Enclosing the natural occupation numbers of boron trifluoride

Boron trifluoride, BF₃, is trigonal planar, in the yz plane with one bond along z. It has B–F = 1.31 Å. Ĥ is the Coulomb Hamiltonian of 10 electrons (22 more are frozen) in 8 orbitals: 4e′⁴ 1e″⁴ 1a₂′² of Hartree–Fock (RHF) in cc-pVDZ, and the span of their 3 most occupied MP2 natural virtuals. Its rounded integrals define a finite-basis problem, not the continuum one. Energies are in mEh, with totals counted from E(RHF) = −323.201 Eh. The Fock levels are 4e′ −696 (100% on F), 1e″ −682 (100% on F), 1a₂′ −657 (100% on F), 2a₂″ 614 and 5e′ 1011. Percentages are uncertified weights of orbitals on sets of like atoms and, below, of vectors in excitations i → a of the RHF determinant (only the largest are listed).

ψ is the lowest of 318 ¹A₁ states (in C₂v), and n₁ ≥ … ≥ n₈ are the eigenvalues of its spin-summed one-electron density matrix. Given sharp floors L under its energy and β under the next level, bound them from the energies E and occupations of trial states φ: the normalized Møller–Plesset wavefunctions through a given order. Bounds are rounded outwards. Widths are taken from the printed bounds; other table entries, intermediate steps and diagnostics use unrounded values.

As an exception, sums of occupations come from their rounded bounds. The margin (±) from Weyl's inequality is rounded up.

The second ¹A₁ level (88% 1e″ → 2a₂″), rounded down, is β = 933. A verified Cholesky factorization of Ĥ − β plus a rank-one term proves that only ψ lies below it (this step needs the whole matrix, and is not timed below). A converged Temple bound gives L ≈ −37.0781. By Eckart, the angle between φ and ψ has sin²θ ≤ (E − L)/(β − L). Half of any orbital's occupation is a probability, sin²α, and no measurement separates two states by more than their angle, so α moves by at most θ. By min–max this holds for each n_k.

Order 1 lies 1.3694 above L, so θ ≤ arcsin √(1.3694/970.078) ≈ 0.03759. Its n₆ = 0.00913 has α = 0.0676, so ψ's lies between 2 sin²(0.0676 − θ) and 2 sin²(0.0676 + θ), in [0.001, 0.023]. Its n₅ = 1.99409 has α = 1.5164, so ψ's lies between 2 sin²(1.5164 − θ) and 2 sin²(1.5164 + θ), in [1.983, 2]. Weyl's inequality with the trace distance gives only n₆ = 0.0091 ± 0.0752, which does not even prove it positive. The last column divides by the uncertified true n₆ = 0.0111.
φ | dimension | ms to find φ | E − L | θ ≤ | true θ (uncertified) | n₅ of φ | of ψ | n₆ of φ | of ψ | width/n₆
RHF | 1 | <0.1 | 37.1 | 0.197 | 0.12 | 2 | [1.923, 2] | 0 | [0, 0.077] | 6.9
order 1 | 41 | 0.3 | 1.37 | 0.0376 | 0.022 | 1.9941 | [1.983, 2] | 0.0091 | [0.001, 0.023] | 2.0
order 2 | 244 | 0.5 | 0.0692 | 0.00845 | 0.0052 | 1.9924 | [1.9902, 1.9944] | 0.0105 | [0.0082, 0.0132] | 0.45
order 3 | 318 | 0.6 | 0.00426 | 0.00210 | 0.0013 | 1.9920 | [1.9914, 1.9926] | 0.0110 | [0.0103, 0.0116] | 0.12
order 4 | 318 | 0.7 | 0.000255 | 0.000514 | 0.00031 | 1.9919 | [1.99173, 1.99200] | 0.0111 | [0.01090, 0.01122] | 0.029

With order 4's θ ≤ 0.000514:
occupation | φ's natural orbital | in φ | α | in ψ
n₁, n₂ | 100% 4e′ | 1.99586 | 1.52530 | [1.99576, 1.99596]
n₃, n₄ | 100% 1e″ | 1.99446 | 1.51815 | [1.99435, 1.99458]
n₅ | 100% 1a₂′ | 1.99186 | 1.50698 | [1.99173, 1.99200]
n₆ | 100% 2a₂″ | 0.01106 | 0.07443 | [0.01090, 0.01122]
n₇, n₈ | 100% 5e′ | 0.00821 | 0.06412 | [0.00808, 0.00835]

The weak occupations, from n₆ on, add up to [0.02706, 0.02792], while 10 less the others gives [0.0269, 0.0281]. Provably none lies between 0.02 and 1.98, a common rule for choosing active orbitals. Lowering L by 0.1 would widen n₆ to [0.0082, 0.0143], by 1 to [0.003, 0.023] and by 10 to [0, 0.062].

Varying B–F, with new orbitals, order 4 gives:
B–F | E − L | β − L | θ ≤ | n₅ of φ | of ψ | n₆ of φ | of ψ
1.10 Å | 0.000184 | 1069 | 0.000415 | 1.9920 (1a₂′) | [1.99193, 1.99215] | 0.0113 (2a₂″) | [0.01114, 0.01140]
1.31 Å | 0.000255 | 970 | 0.000514 | 1.9919 (1a₂′) | [1.99173, 1.99200] | 0.0111 (2a₂″) | [0.01090, 0.01122]
1.50 Å | 0.000204 | 949 | 0.000464 | 1.9926 (1a₂′) | [1.99250, 1.99274] | 0.0097 (2a₂″) | [0.00957, 0.00984]